Building a superpotential for a cored Dehnen halo, one function at a time

In the continuum in three dimensions, H = −½∇² + V(r) (ħ = 1, unit mass), with V(r) = −0.5(1 + 2r)/(1 + r)². Bound the lowest level E with ℓ = 0 and with ℓ = 1 by factorizing H. Errors are relative to the binding energy.

Bounds are rounded outwards (lower ones down, upper ones up). Errors come from the printed numbers, unless stated otherwise.

For ℓ = 0 and any φ(r), let A = d/dr − 1/r + φ. On reduced radial functions H = ½A†A + L, where L = V + ½(φ′ + 2φ/r − φ²), so E ≥ inf L (Barta), as A†A ≥ 0. If the solution of Au = 0 has a finite norm and energy, it gives the upper bound ⟨L⟩. Maximizing inf L is a convex problem. Of 27 candidate terms, each step adds the one that does best and can be rounded and proved in interval arithmetic, with near ties going to the shorter formula. A few of the others, picked by rank, are compared with it, using unrounded and uncertified optima. The tables give each step's bounds, L at a few radii, and the time to round and prove the lower bound. Errors are measured from the middle of the node count's interval.

1. Alone, r/√(4 + r²) leaves an error of 8.7%. Using r e^(−0.2r) instead would make it 1.5 times as large, and using a constant instead would make it 2.0 times as large. With φ = 0.463r/√(4 + r²), L = 0.6945/√(4 + r²) − 0.1071845r²/(4 + r²) − 0.5/(1 + r)² − r/(1 + r)² − 0.2315r²/(4 + r²)^(3/2) ≥ −0.154, tightest at r ≈ 0 and 4.9. Here u = r exp(−0.463√(4 + r²)).
2. Adding r e^(−r²) removes 61% of the error. That gain would be 95% as large with e^(−r), 91% with 1/(1 + r) and 73% with r/√(1 + r²). With φ = 0.4r/√(4 + r²) + 0.04r e^(−r²), L = 0.6/√(4 + r²) − 0.08r²/(4 + r²) − 0.5/(1 + r)² − r/(1 + r)² − 0.2r²/(4 + r²)^(3/2) + 0.06e^(−r²) − 0.04r²e^(−r²) − 0.016r²e^(−r²)/√(4 + r²) − 0.0008r²e^(−2r²) ≥ −0.1465, tightest at r ≈ 3.3. Here u = r exp(0.02e^(−r²) − 0.4√(4 + r²)).
3. Adding r/√(100 + r²) removes 78% of the error. That gain would be 85% as large with r/(100 + r²), under 1% with 1/√r and under 1% with a constant. With φ = 0.357r/√(4 + r²) + 0.045r e^(−r²) + 0.151r/√(100 + r²), φ′ = 1.428/(4 + r²)^(3/2) + 0.045(1 − 2r²)e^(−r²) + 15.1/(100 + r²)^(3/2) and L ≥ −0.1427, tightest at r ≈ 1.4 and 4.5.
4. Adding e^(−0.1r) removes 44% of the error. That gain would be 97% as large with 1/(10 + r). With φ = 0.33r/√(4 + r²) + 0.02r e^(−r²) + 0.179r/√(100 + r²) + 0.0157e^(−0.1r), φ′ = 1.32/(4 + r²)^(3/2) + 0.02(1 − 2r²)e^(−r²) + 17.9/(100 + r²)^(3/2) − 0.00157e^(−0.1r) and L ≥ −0.14223, tightest at r ≈ 1.2 and 3.8.
5. Adding 1/(2 + r) removes 65% of the error. That gain would be 52% as large with a constant. With φ = 0.13r/√(4 + r²) + 0.001r e^(−r²) + 0.349r/√(100 + r²) + 0.36e^(−0.1r) − 0.6908/(2 + r), φ′ = 0.52/(4 + r²)^(3/2) + 0.001(1 − 2r²)e^(−r²) + 34.9/(100 + r²)^(3/2) − 0.036e^(−0.1r) + 0.6908/(2 + r)² and L ≥ −0.14185, tightest at r ≈ 1.2, 3.1 and 6.3.

A validated node count gives −0.141641504 < E < −0.141641503.
step | lower | error | upper | error | L(0.6) | L(2) | L(3.6) | L(6) | L(10) | time
1 | −0.154 | 8.7% | −0.14085 | 0.56% | −0.115 | −0.127 | −0.150 | −0.152 | −0.144 | 20 ms
2 | −0.1465 | 3.4% | −0.14132 | 0.23% | −0.1271 | −0.1432 | −0.1463 | −0.1382 | −0.1237 | 40 ms
3 | −0.1427 | 0.75% | −0.1416365 | 0.0035% | −0.1304 | −0.1404 | −0.1423 | −0.1424 | −0.1421 | 0.1 s
4 | −0.14223 | 0.42% | −0.14164111 | 0.00028% | −0.14085 | −0.14085 | −0.14221 | −0.14147 | −0.14163 | 0.1 s
5 | −0.14185 | 0.15% | −0.1416399 | 0.0011% | −0.13821 | −0.14171 | −0.14182 | −0.14183 | −0.14053 | 0.2 s

Refitting without one term multiplies the final unrounded error by 1.8 (r/√(4 + r²)), 1.0 (r e^(−r²)), 8.8 (r/√(100 + r²)), 3.1 (e^(−0.1r)) and 2.9 (1/(2 + r)). At step 5 the dual optimum (uncertified), the lowest-energy distribution that these terms can't rule out, puts probabilities 0.153, 0.482 and 0.365 at r ≈ 1.13, 3.16 and 6.09. Its ⟨r⟩ ≈ 3.92 and ⟨V⟩ ≈ −0.205 compare with the true 3.95 and −0.205.

For ℓ = 1, L = V + ½(φ′ + 4φ/r − φ²).

1. Alone, r/√(4 + r²) leaves an error of 4.8%. Using a constant instead would make it 1.5 times as large, and using 1/(20 + r) instead would make it 3.2 times as large. With φ = 0.34r/√(4 + r²), L = 0.85/√(4 + r²) − 0.0578r²/(4 + r²) − 0.5/(1 + r)² − r/(1 + r)² − 0.17r²/(4 + r²)^(3/2) ≥ −0.0757, tightest at r ≈ 7.9. Here u = r² exp(−0.34√(4 + r²)).
2. Adding r/(25 + r²) removes 51% of the error. That gain would be 31% as large with r e^(−0.25r²). With φ = 0.383r/√(4 + r²) − 0.52r/(25 + r²), L = 0.9575/√(4 + r²) − 0.0733445r²/(4 + r²) − 0.5/(1 + r)² − r/(1 + r)² − 1.3/(25 + r²) − 0.1915r²/(4 + r²)^(3/2) + 0.19916r²/((25 + r²)√(4 + r²)) + 0.3848r²/(25 + r²)² ≥ −0.0739, tightest at r ≈ 7.9. Here u = r² (25 + r²)^(0.26) exp(−0.383√(4 + r²)).
3. Adding a constant removes 12% of the error. That gain would be about as large with 1/r. With φ = 0.38r/√(4 + r²) − 0.6r/(25 + r²) + 0.003, L = 0.006/r − 0.0000045 + 0.95/√(4 + r²) − 0.00114r/√(4 + r²) − 0.0722r²/(4 + r²) − 0.5/(1 + r)² − r/(1 + r)² − 1.5/(25 + r²) + 0.0018r/(25 + r²) − 0.19r²/(4 + r²)^(3/2) + 0.228r²/((25 + r²)√(4 + r²)) + 0.42r²/(25 + r²)² ≥ −0.0737, tightest at r ≈ 5.9.

A validated node count gives −0.0721992 < E < −0.0721991.
step | lower | error | upper | error | L(2) | L(4.7) | L(7.5) | L(11) | L(20) | time
1 | −0.0757 | 4.8% | −0.07189 | 0.43% | −0.0362 | −0.0708 | −0.0756 | −0.0745 | −0.0698 | 20 ms
2 | −0.0739 | 2.4% | −0.07205 | 0.21% | −0.0431 | −0.0719 | −0.0738 | −0.0738 | −0.0738 | 50 ms
3 | −0.0737 | 2.1% | −0.072142 | 0.079% | −0.0479 | −0.0730 | −0.0733 | −0.0727 | −0.0727 | 50 ms

These factorizations alone put the excitation energy between 0.0679 and 0.0698.